The equation of state of the Hubbard model on the square-octagon lattice

Spin-½ electrons move on an infinite two-dimensional lattice with sites A, B, C and D in each cell. Each cell's bonds, with the far end's cell offset in brackets, are of two types:
  α (in squares): A–B, A–D, B–C, C–D, with t = 1
  β (between squares): A–C(1,0), B–D(0,1), with t = 1.5
Each site has three bonds.

  H = −Σ_bonds t T_ij + Σ_sites U d_i,

with T_ij = Σ_σ (c†_iσ c_jσ + h.c.), n_i = n_i↑ + n_i↓ and d_i = n_i↑ n_i↓. Here U = 6. Let e(n) be the ground-state energy per site at n electrons per site. What do bounds on it prove about the chemical potential, the charge gap at n = 3/4 and phase separation?

Bounds are rounded outwards (lower ones down, upper ones up), and the lines' intercepts down; a tiny safety margin can shift even round values. Percentages come from the printed numbers.

Lower bounds come from Anderson's argument. In a symmetry-averaged state equivalent terms have equal means, so one cell of H − μ Σ n_i has the same mean as any cluster operator h with the same total coefficient for each type of term. That mean is at least the lowest level of h over all particle numbers. All sites are equivalent. The coefficients are optimized on the sites A00 B00 C00 D01, and then on A01 B10 A11 B11 C11 D11 D12 C21, in 2 s a point. Sites are named by position, so B10 is site B of cell (1,0). Upper bounds are from mean-field states or strips in matrix-product states of bond dimension up to 64. The gap between the two is given relative to the energy that the upper bound gains over uncorrelated sites, filled at random so as to minimize just the on-site terms.

At n = 3/4, with sites numbered from 1 as listed, the coefficients on four sites, at μ = 0.93, round to
  h = −4(T_12 + T_23)/2 − 3 T_24 + 2.28(d_1 + d_3)/2 + 15.5 d_2 + 6.22 d_4 − 0.32(n_1 + n_3)/2 − 2.01 n_2 − 1.39 n_4.
With 0, 1, 2, … electrons the lowest levels are about 0.00, −5.61, −8.592, −8.626, −8.54, −7.65, −5.73, 1.61, 16.56. The proved minimum gives e ≥ [−8.6264 + 0.93 × 3]/4 ≥ −1.460. A separate certificate, not shown, has less rounded coefficients, and its own minimum over all particle numbers gives −1.459.

The table's other lower bounds, including all those on 8 sites, come from separate certificates that are not shown. Unless stated otherwise, what follows uses the better lower bound in each row. Each certificate holds at every density, as a line of slope μ below e(n).
n | lower bound, 4 sites | lower bound, 8 sites | upper bound | uncorrelated sites | gap | the better bound's line
1/4 | −0.876 | −0.825 | −0.686 | 0 | 20% | −0.286 − 2.157n
1/2 | −1.508 | −1.211 | −1.028 | 0 | 18% | −0.753 − 0.917n
3/4 | −1.459 | −1.269 | −1.029 | 0 | 23% | −1.419 + 0.199n
1 | −1.032 | −0.920 | −0.763 | 0 | 21% | −4.539 + 3.619n
5/4 | 0.041 | 0.231 | 0.470 | 1.500 | 23% | −6.231 + 5.169n
Exactly, e(0) = 0 and e(2) = 6.

Since e is convex, its slopes on either side of n lie between those of any chords to a lower and a higher density. The best chords give:
  n = 1/4: μ ≥ (−0.825 − 0)/0.25 ≥ −3.30 and μ ≤ (−1.028 + 0.825)/0.25 ≤ −0.81
  n = 1/2: μ ≥ (−1.211 + 0.686)/0.25 ≥ −2.10 and μ ≤ (−1.029 + 1.211)/0.25 ≤ 0.73
  n = 3/4: μ ≥ (−1.269 + 1.028)/0.25 ≥ −0.97 and μ ≤ (−0.763 + 1.269)/0.25 ≤ 2.03
  n = 1: μ ≥ (−0.920 + 1.029)/0.25 ≥ 0.43 and μ ≤ (0.470 + 0.920)/0.25 ≤ 5.56
  n = 5/4: μ ≥ (0.231 + 0.763)/0.25 ≥ 3.97 and μ ≤ (6 − 0.231)/0.75 ≤ 7.70
The charge gap at n = 3/4, the jump of the slope, is at most 2.03 + 0.97 = 3. Chords cannot show that it is positive.

If two densities coexist, e is linear between them. That rules out these pairs, and any that enclose them:
  0 and 1/2: mixed with weights 1/2 and 1/2, they have energy at least −0.606, but e(1/4) ≤ −0.686;
  1/4 and 1: mixed with weights 2/3 and 1/3, they have energy at least −0.857, but e(1/2) ≤ −1.028;
  3/4 and 5/4: mixed with weights 1/2 and 1/2, they have energy at least −0.519, but e(1) ≤ −0.763;
  1 and 2: mixed with weights 3/4 and 1/4, they have energy at least 0.810, but e(5/4) ≤ 0.470.

At a given μ the density minimizes e − μn. A line a + sn and a trial value Φ of e − μn then require a + (s − μ)n ≤ Φ.
  At μ = −0.5 the state with n = 1/2 reaches −0.778, so n ≥ (−0.778 + 0.286)/(−2.157 + 0.5) ≥ 0.29 and n ≤ (−0.778 + 4.539)/(3.619 + 0.5) ≤ 0.92.
  At μ = 1 the state with n = 3/4 reaches −1.779, so n ≥ (−1.779 + 0.753)/(−0.917 − 1) ≥ 0.53 and n ≤ (−1.779 + 4.539)/(3.619 − 1) ≤ 1.06.
  At μ = 2 the state with n = 1 reaches −2.763, so n ≥ (−2.763 + 1.419)/(0.199 − 2) ≥ 0.74 and n ≤ (−2.763 + 6.231)/(5.169 − 2) ≤ 1.10.
  At μ = 3.5 the state with n = 1 reaches −4.263, so n ≥ (−4.263 + 1.419)/(0.199 − 3.5) ≥ 0.86 and n ≤ (−4.263 + 6.231)/(5.169 − 3.5) ≤ 1.18.